Positive kernels for the spin-1 chain with Ising couplings (3/4)^(r − 1) and a transverse field

Each site n ∈ ℤ has a spin Sₙ of length 1 (ħ = 1), and

H = Σₙ Σᵣ J(r) SˣₙSˣₙ₊ᵣ + Σₙ [−1.5 Sᶻₙ],

with J(r) = (3/4)^(r − 1) for every r ≥ 1. Bound the ground-state energy per site, e, with no cut-off on the range.

Bounds are rounded outwards (lower ones down, upper ones up), and each term of a lower bound is rounded down. Gaps and percentages come from the printed numbers.

For a block of ℓ adjacent spins with total spin T, let Q(ℓ) = (Tˣ)² ≥ 0. Summed over positions, it holds each pair at distance r < ℓ with weight 2(ℓ − r), and each (Sˣₙ)² with weight ℓ. Since J = 1, 3/4, 9/16, 27/64, 81/256, 243/1024, … is convex, the numbers a(ℓ) = [J(ℓ − 1) − 2J(ℓ) + J(ℓ + 1)]/2 are positive: a(4) = 9/512, a(5) = 27/2048, a(6) = 81/8192, a(7) ≈ 0.00742, …. Per site, the sum of a(ℓ)Q(ℓ) over ℓ ≥ 4 is ½G(0) (Sˣₙ)² + Σᵣ G(r) SˣₙSˣₙ₊ᵣ, where G equals J for r ≥ 3 and continues inwards along a straight line, G(2) = 45/64, G(1) = 27/32 and G(0) = 63/64. G is called a positive kernel because this operator is nonnegative.

Taking that operator out of H leaves J − G = 5/32 at r = 1 and 3/64 at r = 2, the short-range terms, and the self-energy −(63/128) (Sˣₙ)². This is the sum of the translates of

K = (5/64) (Sˣ₁Sˣ₂ + Sˣ₂Sˣ₃) + (3/64) Sˣ₁Sˣ₃ − (1/2) (Sᶻ₁ + Sᶻ₂ + Sᶻ₃) − (21/128) [(Sˣ₁)² + (Sˣ₂)² + (Sˣ₃)²],

and so at least K's lowest level per site. The sectors of K begin at −1.7715 for even parity of the number of steps down from all spins up and −1.396 for odd. So e ≥ −1.7715.

A matrix-product state of bond dimension 24, with blocks of over 49 spins bounded piecewise by Cauchy–Schwarz, gives e ≤ −1.592. It has ⟨Q(4)⟩ = 1.43, ⟨Q(5)⟩ = 1.65, ⟨Q(6)⟩ = 1.86, ⟨Q(7)⟩ = 2.07 and ⟨Q(12)⟩ = 3.11. Its Σ a(ℓ)⟨Q(ℓ)⟩ over 4 ≤ ℓ ≤ 49 is 0.145, which is 81% of the gap from −1.592 down to −1.7715.

Using only blocks with ℓ ≥ 6 gives G(0), …, G(4) ≈ 0.7119, 0.6328, 0.5537, 0.4746, 0.3955, so J − G ≈ 0.3672, 0.1963, 0.0879, 0.0264. Sharing each remaining term unevenly among its copies on five spins gives

K = 0.05 Sˣ₁Sˣ₂ + 0.11 Sˣ₂Sˣ₃ + 0.1372 Sˣ₃Sˣ₄ + 0.07 Sˣ₄Sˣ₅ + 0.06 Sˣ₁Sˣ₃ + 0.0663 Sˣ₂Sˣ₄ + 0.07 Sˣ₃Sˣ₅ + 0.05 Sˣ₁Sˣ₄ + 0.0379 Sˣ₂Sˣ₅ + 0.0264 Sˣ₁Sˣ₅ − 0.06 Sᶻ₁ − 0.27 Sᶻ₂ − 0.66 Sᶻ₃ − 0.45 Sᶻ₄ − 0.06 Sᶻ₅ − 0.01 (Sˣ₁)² − 0.06 (Sˣ₂)² − 0.166 (Sˣ₃)² − 0.11 (Sˣ₄)² − 0.01 (Sˣ₅)².

The sectors of K begin at −1.70901 for even parity and −1.664 for odd. So e ≥ −1.7091 − 0.0002 (rounding of the couplings) = −1.7093.

Below, couplings that fit in a cluster are bounded by minimizing over density matrices with equal left and right marginals. The longer ones are each set to their least value, −J(r), or absorbed in a kernel that equals J at those distances. It is the straight line, or an optimized one that may hold any squares of weighted sums of 25 adjacent spins. A gap is the distance to −1.592 as a fraction of |e| ≈ 1.592.

spins | ΣJ beyond the cluster | bond by bond | gap | straight line | gap | optimized | gap | its time
3 | 2.3 | −3.935 | 147% | −1.7712 | 11% | −1.730 | 8.7% | 0.05 s
4 | 1.7 | −3.363 | 111% | −1.738 | 9.2% | −1.702 | 6.9% | 0.1 s
5 | 1.3 | −2.927 | 84% | −1.709 | 7.3% | −1.680 | 5.5% | 2 s

Altogether −1.680 ≤ e ≤ −1.592. The lower bound comes from the table's optimized entry for five spins, by a separate certificate that is not printed. On five spins the optimized kernel leaves a gap of 0.088, 15 times smaller than the 1.335 from bounding far bonds one by one. The kernels there, and the uncertified means of SˣₙSˣₙ₊ᵣ, are:

r | J | straight-line G | optimized G | mean with the optimized G | in the trial state
0 | – | 0.71 | 0.55 | – | –
1 | 1.0 | 0.63 | 0.51 | −0.079 | −0.103
2 | 0.75 | 0.55 | 0.46 | −0.042 | −0.041
3 | 0.56 | 0.47 | 0.42 | −0.042 | −0.018
4 | 0.42 | 0.40 | 0.37 | −0.079 | −0.008